A two-dimensional exciton moving across a magnetic field

An electron and a hole with mass ratio m_h/m_e = 1.5 have pseudomomentum K = 4 across a field B = 2, which puts their guiding centres K/B = 2 apart. In units with reduced mass and Coulomb coupling 1, their relative motion has H = ½(p + A)² + 0.48(x − 2)² + 0.48y² − 1/r, with A = (−0.2y, 0.2x). Enclose E, the lowest level, in the 2D continuum.

Bounds, including intermediate ones, are rounded outwards (lower ones down, upper ones up), and each ε up to which W ≥ 0 is proved is rounded down. Gaps and percentages come from the printed numbers.

Expanded, H = H₀ − 1/r with H₀ = ½p² + ½r² − 1.92x + 0.2L_z + 1.92. Its normal modes have Ω⁴ − 2.08Ω² + 0.9216 = 0, or Ω = 0.8 and 1.2. So its spectrum starts at E₀ = 1.

By the diamagnetic inequality, 0.475(p + A)² − 1/r ≥ −2/0.95. The rest of H is at least 0.219, so E ≥ −1.887. Giving 0.385p² to the attraction puts its level n = 1/2 at −2/0.77. Then H₀ − 0.385p² has Ω⁴ − 0.54Ω² + 0.0361 = 0, or Ω = 0.2796 and 0.6796; and a classical minimum of −0.3112, so it's at least 0.168. Together, E ≥ −2.430. From above, the trial function e^(−λr) with n, m = 1/2, 0 has ⟨H⟩ = 0.5λ² − 2λ + 1.92 + 0.75/λ², and λ = 2.2 gives E ≤ 0.095.

To prove E ≥ ε, show that H − ε has no negative eigenvalue. For a share t of the kinetic energy, write H − ε = [t(p² + λ²)/2 − 1/r] + W. The bracket is diagonal in the Sturmians, which are Coulomb functions with the common exponent λ and ⟨1/r⟩ = 1. Its entries are tλn − 1, with n = radial nodes + |m| + ½, so only the first few are negative. If W ≥ 0, then W ≥ WP(PWP)⁻¹PW for any projector P (Aronszajn), and with P on a few Sturmians that leaves a finite matrix. For one function φ, with w = ⟨s, Wφ⟩ on each Sturmian s, the determinant changes sign, so that one negative eigenvalue is lifted, if ⟨φ, Wφ⟩ + Σw²/(tλn − 1) < 0. Sturmians left out of a table have w = 0.

Take t = 0.38, λ = 2.5 and ε = −0.47. Then H₀ − 0.19p² has Ω⁴ − 1.32Ω² + 0.3364 = 0, or Ω = 0.5874 and 0.9874; and a classical minimum of −0.05032, so it's at least 0.73708. That is at least ε + tλ²/2 = 0.7175, so W ≥ 0. For the single Sturmian φ with n, m = 1/2, 0, which L_z annihilates,
  Wφ = [0.775/r − 0.735 + ½r² − 1.92x]φ.
The table has each operator's element between s and φ at λ = 1. By scaling, w is their sum with the weights −0.735/2.5 = −0.294, 0.5/2.5³ = 0.032 and −1.92/2.5² = −0.3072, plus 0.775 for s = φ.
s (n, m) | overlap | r² | x | w | tλn − 1 | w²/(tλn − 1)
1/2, 0 | 1/2 | 3/4 | 0 | 0.6520 | −0.525 | −0.8097
3/2, 0 | −1/2 | −9/4 | 0 | 0.07500 | 0.425 | 0.01324
3/2, 1 | 0 | 0 | 3√2/8 | −0.1629 | 0.425 | 0.06244
3/2, −1 | 0 | 0 | 3√2/8 | −0.1629 | 0.425 | 0.06244
5/2, 0 | 0 | 9/4 | 0 | 0.07200 | 1.375 | 0.0038
5/2, 1 | 0 | 0 | −√6/8 | 0.09406 | 1.375 | 0.0064
5/2, −1 | 0 | 0 | −√6/8 | 0.09406 | 1.375 | 0.0064
7/2, 0 | 0 | −3/4 | 0 | −0.02400 | 2.325 | 2.5e-4
The last column and ⟨φ, Wφ⟩ = 0.6520 add up to −0.0027 < 0. That lifts the bracket's only negative entry, so E ≥ −0.47.

A mixture φ = Σ c·s does better, at t = 0.43, λ = 2 and ε = −0.23. Then H₀ − 0.215p² has Ω⁴ − 1.22Ω² + 0.2809 = 0, or Ω = 0.55498 and 0.95498; and a classical minimum of −0.062309, so it's at least 0.69267. That covers ε + tλ²/2 = 0.63. With ⟨X⟩ for ⟨s, Xφ⟩ at λ = 2,
  w = ⟨s, Wφ⟩ = 1.14·n·c + 0.15⟨1⟩ + 0.5⟨r²⟩ − 1.92⟨x⟩ + 0.2⟨L_z⟩.
s (n, m) | c | ⟨1⟩ | ⟨r²⟩ | ⟨x⟩ | ⟨L_z⟩ | w | tλn − 1 | w²/(tλn − 1)
1/2, 0 | 10 | 2.5000 | 0.93750 | 0.26517 | 0 | 6.0346 | −0.57 | −63.888
3/2, 0 | 0 | −2.5000 | −2.8125 | −0.79550 | 0 | −0.25389 | 0.29 | 0.222
3/2, 1 | 1 | 0.750000 | 0.937500 | 1.32583 | 0.750000 | −0.10434 | 0.29 | 0.0375
3/2, −1 | 1 | 0.750000 | 0.937500 | 1.32583 | −0.750000 | −0.40434 | 0.29 | 0.564
5/2, 0 | 0 | 0 | 2.8125 | 0.79550 | 0 | −0.12111 | 1.15 | 0.0128
5/2, 1 | 0 | −0.43301 | −1.6238 | −0.76547 | −0.43301 | 0.50625 | 1.15 | 0.223
5/2, −1 | 0 | −0.43301 | −1.6238 | −0.76547 | 0.43301 | 0.67945 | 1.15 | 0.401
5/2, 2 | 0 | 0 | 0 | 0.54127 | 0 | −1.0392 | 1.15 | 0.93908
5/2, −2 | 0 | 0 | 0 | 0.54127 | 0 | −1.0392 | 1.15 | 0.93908
7/2, 0 | 0 | 0 | −0.937500 | −0.265165 | 0 | 0.040367 | 2.01 | 8.11e-4
7/2, 1 | 0 | 0 | 1.1482 | 0 | 0 | 0.57410 | 2.01 | 0.164
7/2, −1 | 0 | 0 | 1.1482 | 0 | 0 | 0.57410 | 2.01 | 0.164
7/2, 2 | 0 | 0 | 0 | −0.24206 | 0 | 0.46476 | 2.01 | 0.107
7/2, −2 | 0 | 0 | 0 | −0.24206 | 0 | 0.46476 | 2.01 | 0.107
9/2, 1 | 0 | 0 | −0.29646 | 0 | 0 | −0.14823 | 2.87 | 0.00766
9/2, −1 | 0 | 0 | −0.29646 | 0 | 0 | −0.14823 | 2.87 | 0.00766
Here Σ cw = 59.84 and the last column sums to −59.99. Their total is negative, so E ≥ −0.23.

Now P takes all Sturmians with n ≤ N. The upper bound is Rayleigh–Ritz's in the same shells, with its own λ, and both are checked in interval arithmetic.
N | functions | λ | t | lower | upper | gap/binding | seconds, given λ
1/2 | 1 | 2.5 | 0.38 | −0.47 | 0.10 | 0.49 | 0.03
3/2 | 4 | 2 | 0.43 | −0.198 | −0.106 | 0.080 | 0.03
5/2 | 9 | 2.5 | 0.307 | −0.166 | −0.140 | 0.023 | 0.04
9/2 | 25 | 3 | 0.224 | −0.15372 | −0.1518 | 0.0017 | 0.05
13/2 | 49 | 3 | 0.2244 | −0.153007 | −0.152864 | 1.2e-4 | 0.09
19/2 | 100 | 3 | 0.2244 | −0.1529538 | −0.1529498 | 3.5e-6 | 0.2
27/2 | 196 | 4 | 0.1338 | −0.152951474 | −0.152951400 | 6.4e-8 | 0.6
The binding energy obeys 1.152951400 ≤ E₀ − E ≤ 1.152951474, and relative gaps use its lower end. The earlier lower bounds fall short of the best upper one by 150% (diamagnetic inequality), 197% (shared kinetic energy), 27% (one-function projection) and 6.7% (mixture).

Perturbation theory from −2 adds 2.1075 at first order, and −0.03882 (|m| = 0) and −0.3024 (|m| = 1) at second order. Its total, −0.2337, is below the best lower bound by 7.0% of the binding energy.

Keeping only the lowest angular momenta, at N = 13/2 and the same λ, with t searched afresh:
max abs(m) | its weight in ψ at N = 27/2 (uncertified) | lower | upper
0 | 0.8713 | −0.50 | 0.09
1 | 0.1103 | −0.185 | −0.114
2 | 0.0154 | −0.1564 | −0.1450
3 | 0.0025 | −0.15345 | −0.1513
4 | 4.2e-4 | −0.153043 | −0.15259

At N = 13/2 and λ = 3, a small t leaves more Sturmians with tλn < 1, and a large t makes W ≥ 0 fail sooner:
t | 1/(tλ) | W ≥ 0 is proved up to ε = | lower
0.02 | 16.7 | 0.898 | none found
0.06 | 5.56 | 0.694 | −0.1580
0.1 | 3.33 | 0.489 | −0.1542
0.2244 | 1.49 | −0.153 | −0.153007
0.44 | 0.758 | −1.297 | −1.30

The best Ritz function's moments (uncertified), with the first trial's in brackets, are ⟨1/r⟩ ≈ 3.40 (4.40), ⟨x²⟩ ≈ 0.515 (0.155), ⟨y²⟩ ≈ 0.202 (0.155), ⟨x⟩ ≈ 0.376 (0) and ⟨L_z⟩ ≈ −0.0422 (0).

Varying K/B, which leaves E₀ the same:
K/B | binding at least | at most
0.2 | 2.8187 | 2.8188
1.2 | 2.2135 | 2.2137
2 | 1.1529 | 1.1530
2.6 | 0.4492 | 0.4493

The lowest level of H + gx is concave in g, and its slope is the mean ⟨x⟩. So the chords between lower bounds at ±g and E ≤ −0.152951400 enclose that mean.
g | lower at g | lower at −g | mean ≥ | ≤
0.6 | −0.008810873 | −0.827444000 | 0.24 | 1.13
0.06 | −0.131736184 | −0.177063395 | 0.353 | 0.402
0.006 | −0.150711880 | −0.155219791 | 0.3732 | 0.3781
The exciton's velocity is dE/dK = 0.48·(2 − ⟨x⟩), so 0.7785 ≤ dE/dK ≤ 0.7809, against 0.96 without the field.